A few dressed operators in place of all of T1 and T2: 9 electrons in 7 orbitals of the radical [CH2]OC=C

The radical C₃H₅O (SMILES [CH2]OC=C, with its heavy atoms numbered from the left). Bond lengths in Å: C3–C4 1.34; C3–H7 1.08. We keep 9 electrons in 7 atom-centred combinations of ROHF/6-31G* orbitals of the doublet, and freeze the other 22. They are 1 = sp(O), 2 = sp(C3→H7), 3 = s(H7), 4 = p(O), 5 = p(C3), 6 = p(C4), 7 = p(C1).

H = Σ h_pq E_pq + ½ Σ (pq|rs)(E_pq E_rs − δ_qr E_ps), where E_pq = a_p†a_q + b_p†b_q, and a and b annihilate up and down electrons. Our bounds are for this finite model, defined by these rounded integrals, with h_pq = h_qp, (pq|rs) = (qp|rs) = (rs|pq) and all others zero. Repulsion integrals under 2 were replaced by their mean field. All energies are in millihartree.
h11 = −4268, h22 = −3402, h33 = −2616, h44 = −4078, h55 = −3188, h66 = −2236, h77 = −2399, h12 = −60, h13 = −6, h23 = −422, h45 = −99, h46 = −5, h47 = −119, h56 = −94, h57 = 2, h67 = −1
(11|11) = 884, (11|22) = 326, (11|33) = 251, (11|44) = 726, (11|55) = 318, (11|66) = 194, (11|77) = 308, (22|22) = 840, (22|33) = 510, (22|44) = 339, (22|55) = 628, (22|66) = 315, (22|77) = 197, (33|33) = 815, (33|44) = 247, (33|55) = 381, (33|66) = 230, (33|77) = 154, (44|44) = 807, (44|55) = 346, (44|66) = 211, (44|77) = 334, (55|55) = 631, (55|66) = 336, (55|77) = 206, (66|66) = 594, (66|77) = 172, (77|77) = 573
(12|12) = 2, (14|14) = 81, (15|15) = 2, (23|23) = 15, (25|25) = 70, (26|26) = 2, (35|35) = 4, (45|45) = 4, (47|47) = 4, (56|56) = 7
(11|13) = 10, (11|23) = −2, (11|45) = −10, (11|46) = 7, (11|47) = −5, (11|56) = −8, (11|67) = −2, (22|12) = −20, (22|13) = −3, (22|23) = 5, (22|45) = −7, (22|47) = −2, (22|56) = −20, (33|12) = −11, (33|13) = −5, (33|23) = 24, (33|45) = −3, (33|56) = −7, (44|12) = 4, (44|13) = 6, (44|23) = −6, (44|45) = −7, (44|46) = 8, (44|56) = −8, (44|67) = −2, (55|12) = −9, (55|13) = −3, (55|23) = −12, (55|45) = −3, (55|56) = −12, (66|12) = −2, (66|13) = −3, (66|23) = −6, (66|45) = −6, (66|46) = 8, (66|56) = −9, (66|57) = 3, (66|67) = −5, (77|12) = 3, (77|23) = −4, (77|47) = 4, (77|67) = −3
(14|15) = −5, (14|17) = −4, (14|25) = 6, (15|25) = −5, (24|25) = −3, (25|26) = −7, (25|35) = 2

Can we bound the energy E of the lowest doublet to within 0.5 with a few well-chosen sums of cubic operators? The variational 2-RDM (two-electron reduced density matrix) lower bound, or bootstrap, is a semidefinite program. Its unknowns are the one- and two-body moments (expectation values), and it minimizes ⟨H⟩ under conditions that the true state meets. The moments that it finds, the minimizer, need not be those of any state. They can be taken real, and averaged over spin rotations and the changes of orbitals' signs that leave H unchanged. For an open shell, averaging over rotations makes the program smaller but the bound weaker. We start with the sum rules ⟨N⟩ = 9, ⟨E_pq N⟩ = 9⟨E_pq⟩ and ⟨S²⟩ = ¾, and with ⟨O†O⟩ ≥ 0 for every O that removes two electrons (the P condition), adds two (Q) or moves one (G). The three-index conditions T1 and T2 are large, so we impose them only on a few chosen operators, such as eigenvectors of their matrices at the current minimizer. Each can give a separate inequality, or a row of a small matrix, which covers their combinations too. At each step we try further conditions, shortlist them by their results, and from that list keep the cheapest that meets the target, or else the cheapest that gains at least half as much as the best.

For orbital 1, say, α1 = a1†a1, β1 = b1†b1, α1′ = 1 − α1, n1 = E11, q1 = n1 − 1, and S1 is its spin. A configuration lists the number of electrons in each orbital. The upper bound comes from a trial state, here the lowest doublet eigenvector, at −18325.34. Its main configurations, with their weights rounded down, are 2112111 31.4%, 2202111 14.1%, 2112021 9.2%, 2022111 8.4%, 2112201 5.3%, 2202021 5.0%. Numbers are computed in floating point unless they are called proved. Proved bounds are rounded outwards. Unproved energies and gains can be off by 1 in their last digit, as we round them so that they add up. Working uses the printed numbers, an expectation value given without working uses the unrounded moments, and a 0 may be a small number rounded.

Step 1. P, Q and G give −18328.92, which leaves a gap of 3.58. We show a few of the moments, rounded, in units of 10⁻⁴. We mostly pick ones that differ a lot from the trial state's, or that a test below depends on.
moment | meaning | trial state | minimizer
S2·S3 | spin correlation of sp(C3→H7) and s(H7) | −4302 | −4345
S2·S5 | spin correlation of sp(C3→H7) and p(C3) | 165 | 229
S4·S7 | spin correlation of p(O) and p(C1) | −147 | −238
S5·S7 | spin correlation of p(C3) and p(C1) | −114 | −278
S6·S7 | spin correlation of p(C4) and p(C1) | 229 | 415
E54 | an electron from p(O) to p(C3) | 3157 | 3231
E74 | an electron from p(O) to p(C1) | 3067 | 3152
Against the trial state, the minimizer changes the terms of H that move no electrons by −2.0. Among the others, it saves most on moving an electron from p(O) to p(C1) (−2.1), then an electron from p(O) to p(C3) (−2.1).

Erdahl's T1 condition is ⟨O†O + OO†⟩ ≥ 0 for any sum O of products of three annihilators. The three-body terms cancel. T2 is like T1, but for products of a creator followed by two annihilators.
We count one eigenvector for each spin multiplet, and mark the quartets with a star. T1's lowest eigenvalues are −110, −43, −29, −28, −28, −23, −22, −19, −15, −13, −11, −11, −8.6*. T2's lowest eigenvalues are −139, −113, −70*, −65, −58, −52, −50, −49*, −48, −47, −46, −40, −40. The lowest eigenvector of T2 begins 0.45 a6†a7b6 + 0.33 a6†a7b5 + 0.33 a5†a7b6 + 0.24 a5†a7b5 − 0.23 a6†b7a6. These terms carry 53% of its weight, and on their own give ⟨O†O + OO†⟩ = 293, so the small terms are what makes it negative.

To find the numbered tests, we scan thousands of simple three-index inequalities at the minimizer, and pick a few that it breaks, favouring short ones with a large estimated gain.

(1) This tests the amplitude for moving an electron from sp(O) to s(H7) with the T2 operators u = b2†a2a3, v = b2†a1a2 and w = b5†a3a5, writing (u,v) for ⟨u†v + vu†⟩.
(u,u) = ⟨α2β2′α3 + α2′β2α3′⟩ = ⟨β2 − α2β2 + α2α3 − β2α3⟩ = 5582 − 2676 + 30 − 2926 = 10
(v,v) = ⟨α1α2β2′ + α1′α2′β2⟩ = ⟨α2 − α1′α2 + α1′β2 − α2β2⟩ = 5582 − 31 + 21 − 2676 = 2896
(w,w) = ⟨α3α5β5′ + α3′α5′β5⟩ = ⟨β5 + α3α5 − α3β5 − α5β5⟩ = 4943 + 2187 − 2344 − 1657 = 3129
(u,v) = ⟨−a3†a1α2 + a3†a1β2⟩ = −(−397) + (−231) = 166
(u,w) = ⟨a2†b5†b2a5⟩ = −153
(v,w) = 0
For O = 20u − v + w, (O,O) = 400(10) + 2896 + 3129 − 40(166) + 40(−153) − 2(0) = −2735, which is impossible. The trial state gives 1665. Mixing in 2735/4400 ≈ 62% of the trial state would repair it, so alone it can close at most that much of the gap.

T2′ extends T2 by letting each of its two squares add its own single annihilators, on any of the same orbitals, to O. Three sets in braces give the orbitals for each of O's three factors. Eigenvectors halfway to the trial state are taken at the mean of its moments and the minimizer's.
A condition's cost is its number of Lagrange multipliers: one for an equation or inequality, and r(r + 1)/2 for each spin block with r rows, which makes 3724 for P, Q and G. Its gain is the rise in the bound when we add it and solve again.
To search for good orbitals for a type of condition, we estimate the gains of many choices, solve with up to three of the most promising, and list the best. Other candidates may just take the orbitals of a numbered test. In all we solve with 13 conditions, and list 11.
condition | cost | gain
lowest T1 eigenvector | 1 | 0.12
lowest T2 eigenvector | 1 | 0.11
(1) alone | 1 | 0.37
11 lowest T1 eigenvectors as separate inequalities | 11 | 0.74
11 lowest T2 eigenvectors as separate inequalities | 11 | 0.78
11 lowest T2 eigenvectors as one matrix | 48 | 1.13
11 lowest T1 eigenvectors halfway to the trial state as one matrix | 56 | 1.50
11 lowest T1 eigenvectors as one matrix | 66 | 1.20
22 lowest T2 eigenvectors as one matrix | 181 | 1.60
T2′ on the commutators [H, a_p] | 231 | 0.00
T1 on {2,5}{3,6}{1,2,3,6} | 289 | 0.82
We keep the 11 lowest T2 eigenvectors as one matrix, and the gap falls to 2.45.

Step 2.
moment | meaning | trial state | minimizer
S2·S3 | spin correlation of sp(C3→H7) and s(H7) | −4302 | −4324
S2·S5 | spin correlation of sp(C3→H7) and p(C3) | 165 | 208
S5·S7 | spin correlation of p(C3) and p(C1) | −114 | −314
S6·S7 | spin correlation of p(C4) and p(C1) | 229 | 464
E74 | an electron from p(O) to p(C1) | 3067 | 3121

T1's lowest eigenvalues are −64, −17, −16, −13, −13, −10, −8.4, −7.2*, −6.9, −5.5, −4.6, −4.0, −3.2*. T2's lowest eigenvalues are −89, −62, −29, −28, −26, −24, −24, −24*, −23, −21, −20, −18*, −17. The lowest eigenvector of T2 begins 0.37 a6†a7b6 + 0.36 a5†a7b5 − 0.32 a5†a7b6 − 0.31 a6†a7b5 − 0.19 a5†b7a5. These terms carry 50% of its weight, and on their own give ⟨O†O + OO†⟩ = 397.

(2) This tests the amplitude for moving an electron from sp(C3→H7) to s(H7) with the T2 operators u = b2†a2a3, v = b1†a1a2 and w = b5†a3a5.
(u,u) = ⟨α2β2′α3 + α2′β2α3′⟩ = ⟨β2 − α2β2 + α2α3 − β2α3⟩ = 5584 − 2691 + 30 − 2912 = 11
(v,v) = ⟨α1β1′α2 + α1′β1α2′⟩ = ⟨α1′ − α1′β1′ − α1′α2 + β1′α2⟩ = 31 − 0 − 30 + 20 = 21
(w,w) = ⟨α3α5β5′ + α3′α5′β5⟩ = ⟨β5 + α3α5 − α3β5 − α5β5⟩ = 4928 + 2185 − 2329 − 1653 = 3131
(u,v) = ⟨a3†b1†b2a1⟩ = −14
(u,w) = ⟨a2†b5†b2a5⟩ = −139
(v,w) = 0
For O = 20u + 12v + w, (O,O) = 400(11) + 144(21) + 3131 + 480(−14) + 40(−139) + 24(0) = −1725, which is impossible. The trial state gives 1679.

We solve with 12 conditions, and list 10.
condition | cost | gain
lowest T2 eigenvector | 1 | 0.04
(2) with any coefficients | 6 | 0.16
11 lowest T1 eigenvectors as separate inequalities | 11 | 0.35
11 lowest T2 eigenvectors as separate inequalities | 11 | 0.37
11 lowest T1 eigenvectors halfway to the trial state as one matrix | 48 | 0.64
11 lowest T1 eigenvectors as one matrix | 56 | 0.50
11 lowest T2 eigenvectors as one matrix | 56 | 0.52
T1 on {3}{2,5}{1,2,3,5,6} | 120 | 0.36
19 lowest T1 eigenvectors as one matrix | 130 | 0.67
11 lowest T2 eigenvectors in one matrix with those kept | 196 | 0.66
We keep the 11 lowest T2 eigenvectors as separate inequalities, and the gap falls to 2.08.

Step 3. The unit is now 10⁻⁵.
moment | meaning | trial state | minimizer
S2·S3 | spin correlation of sp(C3→H7) and s(H7) | −43017 | −43157
S2·S5 | spin correlation of sp(C3→H7) and p(C3) | 1654 | 2153
S2·S6 | spin correlation of sp(C3→H7) and p(C4) | −1700 | −2129
S3·S5 | spin correlation of s(H7) and p(C3) | −1779 | −2274
E74 | an electron from p(O) to p(C1) | 30668 | 31108

T1's lowest eigenvalues are −206, −153, −126, −84, −82, −72, −71, −61*, −52, −45, −41*, −40, −28. T2's lowest eigenvalues are −328, −248, −230, −199, −188, −162, −153, −152, −148*, −142, −136, −130*, −129. The lowest eigenvector of T2 begins 0.30 b6†b3b2 + 0.23 b7†b3b2 − 0.23 b5†b3b2 + 0.23 a6†b3a3 − 0.21 a6†b2a2. These terms carry 29% of its weight, and on their own give ⟨O†O + OO†⟩ = 87.

(3) This tests the amplitude for moving an electron from sp(C3→H7) to s(H7) with the T2 operators u = b2†a2a3, v = b1†a1a2 and w = b6†a3a6.
(u,u) = ⟨α2β2′α3 + α2′β2α3′⟩ = ⟨β2 − α2β2 + α2α3 − β2α3⟩ = 55822 − 26922 + 301 − 29072 = 129
(v,v) = ⟨α1β1′α2 + α1′β1α2′⟩ = ⟨α1′ − α1′β1′ − α1′α2 + β1′α2⟩ = 306 − 4 − 302 + 202 = 202
(w,w) = ⟨α3α6β6′ + α3′α6′β6⟩ = ⟨β6 + α3α6 − α3β6 − α6β6⟩ = 56090 + 25062 − 23696 − 22643 = 34813
(u,v) = ⟨a3†b1†b2a1⟩ = −144
(u,w) = ⟨a2†b6†b2a6⟩ = 1419
(v,w) = 0
For O = 20u + 13v − w, (O,O) = 400(129) + 169(202) + 34813 + 520(−144) − 40(1419) − 26(0) = −11089, which is impossible. The trial state gives 17949. So alone it can close at most 11089/29038 ≈ 38% of the gap.

We solve with 12 conditions, and list 10.
condition | cost | gain
lowest T1 eigenvector | 1 | 0.10
(3) alone | 1 | 0.04
11 lowest T1 eigenvectors as separate inequalities | 11 | 0.31
11 lowest T2 eigenvectors as separate inequalities | 11 | 0.34
11 lowest T1 eigenvectors as one matrix | 48 | 0.44
11 lowest T1 eigenvectors halfway to the trial state as one matrix | 48 | 0.57
11 lowest T2 eigenvectors as one matrix | 56 | 0.42
T2 on {4,5,6}†{3}{1,2,3} | 141 | 0.16
22 lowest T2 eigenvectors as one matrix | 181 | 0.62
11 lowest T2 eigenvectors in one matrix with those kept | 445 | 0.75
We keep the 11 lowest T1 eigenvectors halfway to the trial state as one matrix, and the gap falls to 1.51.

Step 4.
moment | meaning | trial state | minimizer
q3q5 | excess electrons in s(H7) times excess electrons in p(C3) | 2526 | 2758
S3·S5 | spin correlation of s(H7) and p(C3) | −1779 | −1926
S4·S7 | spin correlation of p(O) and p(C1) | −1466 | −1708
S6·S7 | spin correlation of p(C4) and p(C1) | 2290 | 2644
E74 | an electron from p(O) to p(C1) | 30668 | 31163
Against the trial state, the minimizer changes the terms of H that move no electrons by −0.29. Among the others, it saves most on moving an electron from p(O) to p(C1) (−1.23), then an electron from p(O) to p(C3) (−0.75).

T1's lowest eigenvalues are −146, −121, −110, −92, −68, −52, −41, −37*, −33, −33, −23, −19, −17*. T2's lowest eigenvalues are −232, −191, −186, −174, −157, −151, −146, −144, −132, −119, −117, −112, −105. The lowest eigenvector of T2 begins 0.27 a5†a7b6 + 0.27 a6†a7b5 − 0.21 a5†b7a7 + 0.21 a5†b5a5 − 0.20 a5†b5a4. These terms carry 27% of its weight, and on their own give ⟨O†O + OO†⟩ = 3093.

(4) This tests the amplitude for moving an electron from sp(O) to sp(C3→H7) with the T2 operators u = b5†a2a3 and v = b5†a1a3.
(u,u) = ⟨α2α3β5′ + α2′α3′β5⟩ = ⟨β5 + α2α3 − α2β5 − α3β5⟩ = 49302 + 326 − 26281 − 23212 = 135
(v,v) = ⟨α1α3β5′ + α1′α3′β5⟩ = ⟨α3 − α1′α3 + α1′β5 − α3β5⟩ = 44459 − 305 + 149 − 23212 = 21091
(u,v) = ⟨a2†a1α3 − a2†a1β5⟩ = 3606 − 1788 = 1818
For O = 12u − v, (O,O) = 144(135) + 21091 − 24(1818) = −3101, which is impossible. The trial state gives 3475. So alone it can close at most 3101/6576 ≈ 47% of the gap.

We solve with 11 conditions, and list 10.
condition | cost | gain
(4) alone | 1 | 0.04
11 lowest T1 eigenvectors as separate inequalities | 11 | 0.15
11 lowest T2 eigenvectors as separate inequalities | 11 | 0.20
11 lowest T1 eigenvectors halfway to the trial state as one matrix | 48 | 0.25
11 lowest T1 eigenvectors as one matrix | 56 | 0.20
11 lowest T2 eigenvectors as one matrix | 66 | 0.26
11 lowest T1 eigenvectors in one matrix with those kept | 196 | 0.32
22 lowest T2 eigenvectors as one matrix | 213 | 0.45
T2 on {4,5,6}†{1,3}{2,3} | 276 | 0.05
11 lowest T2 eigenvectors in one matrix with those kept | 471 | 0.54
We keep the 11 lowest T1 eigenvectors in one matrix with those kept, and the gap falls to 1.19.

Step 5.
moment | meaning | trial state | minimizer
q2q5 | excess electrons in sp(C3→H7) times excess electrons in p(C3) | −2601 | −2882
S3·S4 | spin correlation of s(H7) and p(O) | 49 | 162
S3·S5 | spin correlation of s(H7) and p(C3) | −1779 | −2074
E54 | an electron from p(O) to p(C3) | 31567 | 31835
E74 | an electron from p(O) to p(C1) | 30668 | 31175

T1's lowest eigenvalues are −61, −34, −32, −30, −22*, −21, −20, −13, −13, −11, −9.0, −7.4, −7.2. T2's lowest eigenvalues are −133, −120, −113, −104, −103, −100, −95, −92, −85, −83, −75, −70, −68. The lowest eigenvector of T2 begins 0.27 a6†b7a7 − 0.26 a5†b7a7 + 0.23 a6†a7b6 + 0.23 a5†a7b5 + 0.22 b5†b6b5. These terms carry 29% of its weight, and on their own give ⟨O†O + OO†⟩ = 4281.

(5) This tests the amplitude for moving an electron from sp(O) to sp(C3→H7) with the T1 operators u = a2a3a5, v = a2a3a6 and w = a1a3a5.
(u,u) = ⟨α2α3α5 + α2′α3′α5′⟩ = ⟨1 − α2 − α3 − α5 + α2α3 + α2α5 + α3α5⟩ = 118
(v,v) = ⟨α2α3α6 + α2′α3′α6′⟩ = ⟨1 − α2 − α3 − α6 + α2α3 + α2α6 + α3α6⟩ = 167
(w,w) = ⟨α1α3α5 + α1′α3′α5′⟩ = ⟨α1′ − α1′α3 − α1′α5 + α3α5⟩ = 21769
(u,v) = ⟨−a6†a5 + a6†a5α2 + a6†a5α3⟩ = 143
(u,w) = ⟨−a2†a1 + a2†a1α3 + a2†a1α5⟩ = 1647
(v,w) = ⟨a2†a6†a5a1⟩ = 1675
For O = 19u − 6v − w, (O,O) = 361(118) + 36(167) + 21769 − 228(143) − 38(1647) + 12(1675) = −4711, which is impossible. The trial state gives 1700.

condition | cost | gain
lowest T2 eigenvector | 1 | 0.05
(5) with any coefficients | 6 | 0.00
11 lowest T1 eigenvectors as separate inequalities | 11 | 0.05
11 lowest T2 eigenvectors as separate inequalities | 11 | 0.19
14 lowest T1 eigenvectors as separate inequalities | 14 | 0.06
11 lowest T1 eigenvectors as one matrix | 56 | 0.08
11 lowest T2 eigenvectors as one matrix | 66 | 0.31
T2 on {4,5,6,7}†{3}{1,2,3} | 246 | 0.01
11 lowest T1 eigenvectors in one matrix with those kept | 445 | 0.16
11 lowest T2 eigenvectors in one matrix with those kept | 471 | 0.38
We keep the 11 lowest T2 eigenvectors as separate inequalities, and the gap falls to 1.00.

Step 6. The unit is now 10⁻⁴.
moment | meaning | trial state | minimizer
q2q5 | excess electrons in sp(C3→H7) times excess electrons in p(C3) | −260 | −290
S3·S5 | spin correlation of s(H7) and p(C3) | −178 | −196
S5·S7 | spin correlation of p(C3) and p(C1) | −114 | −143
S6·S7 | spin correlation of p(C4) and p(C1) | 229 | 278
E54 | an electron from p(O) to p(C3) | 3157 | 3166

T1's lowest eigenvalues are −5.1, −4.7, −4.5, −3.9*, −3.2, −2.8, −2.2, −1.8, −1.4, −1.4, −0.9, −0.6, −0.6. T2's lowest eigenvalues are −16, −14, −13, −13, −11, −8.7, −8.6, −8.0, −7.9, −7.3, −7.0, −6.6, −6.5*. The lowest eigenvector of T2 begins 0.34 a5†b6a6 − 0.32 b7†b6b5 − 0.22 a6†a7b5 − 0.22 a5†a7b6 − 0.21 a5†b5a5. These terms carry 36% of its weight, and on their own give ⟨O†O + OO†⟩ = 439.

(6) This tests the amplitude for moving an electron from sp(O) to sp(C3→H7) with the T1 operators u = a2a3a5 and v = a1a3a5.
(u,u) = ⟨α2α3α5 + α2′α3′α5′⟩ = ⟨1 − α2 − α3 − α5 + α2α3 + α2α5 + α3α5⟩ = 10000 − 5584 − 4446 − 4921 + 33 + 2741 + 2188 = 11
(v,v) = ⟨α1α3α5 + α1′α3′α5′⟩ = ⟨α1′ − α1′α3 − α1′α5 + α3α5⟩ = 31 − 31 − 14 + 2188 = 2174
(u,v) = ⟨−a2†a1 + a2†a1α3 + a2†a1α5⟩ = −362 + 362 + 167 = 167
For O = 13u − v, (O,O) = 169(11) + 2174 − 26(167) = −309, which is impossible. The trial state gives 34.

We solve with 11 conditions, and list 10.
condition | cost | gain
lowest T1 eigenvector | 1 | 0.01
lowest T2 eigenvector | 1 | 0.02
(6) alone | 1 | 0.02
11 lowest T1 eigenvectors as separate inequalities | 11 | 0.07
11 lowest T2 eigenvectors as separate inequalities | 11 | 0.12
11 lowest T1 eigenvectors as one matrix | 56 | 0.09
11 lowest T2 eigenvectors as one matrix | 66 | 0.15
T2 on {4,5,7}†{3}{1,2,3} | 141 | 0.00
11 lowest T1 eigenvectors in one matrix with those kept | 445 | 0.18
11 lowest T2 eigenvectors in one matrix with those kept | 867 | 0.34
We keep the 11 lowest T1 eigenvectors in one matrix with those kept, and the gap falls to 0.82.

We stop here, at our limit of six steps.

These six additions cost 759, and fall short of the target. Leaving out each addition in turn would lose 0.00, 0.00, 0.00, 0.00, 0.25 and 0.18. For comparison, P, Q and G would leave 0.95 with all of T1 at a cost of 6958, or 0.06 with all of T2′ at a cost of 74781.

For the member of the multiplet with Sz = S, which S₊ annihilates, instead of the average over rotations, P, Q and G alone would cost 10675 and leave an energy gap of 2.17.

For the conditions that we kept, the Lagrange multipliers write H as a constant plus terms with nonnegative expectation values (a sum-of-squares certificate, too long to print). Rounding them and the trial state, checking in exact arithmetic and rounding the result outwards proves −18326.16 ≤ E ≤ −18325.33.
Evaluating the certificate in the trial state shows where the remaining gap is, rounded so as to add up: 0.12 in Q, 0.23 in G, 0.01 in step 4's addition, 0.16 in step 5's addition and 0.30 in step 6's addition. The other conditions have under 0.01 each.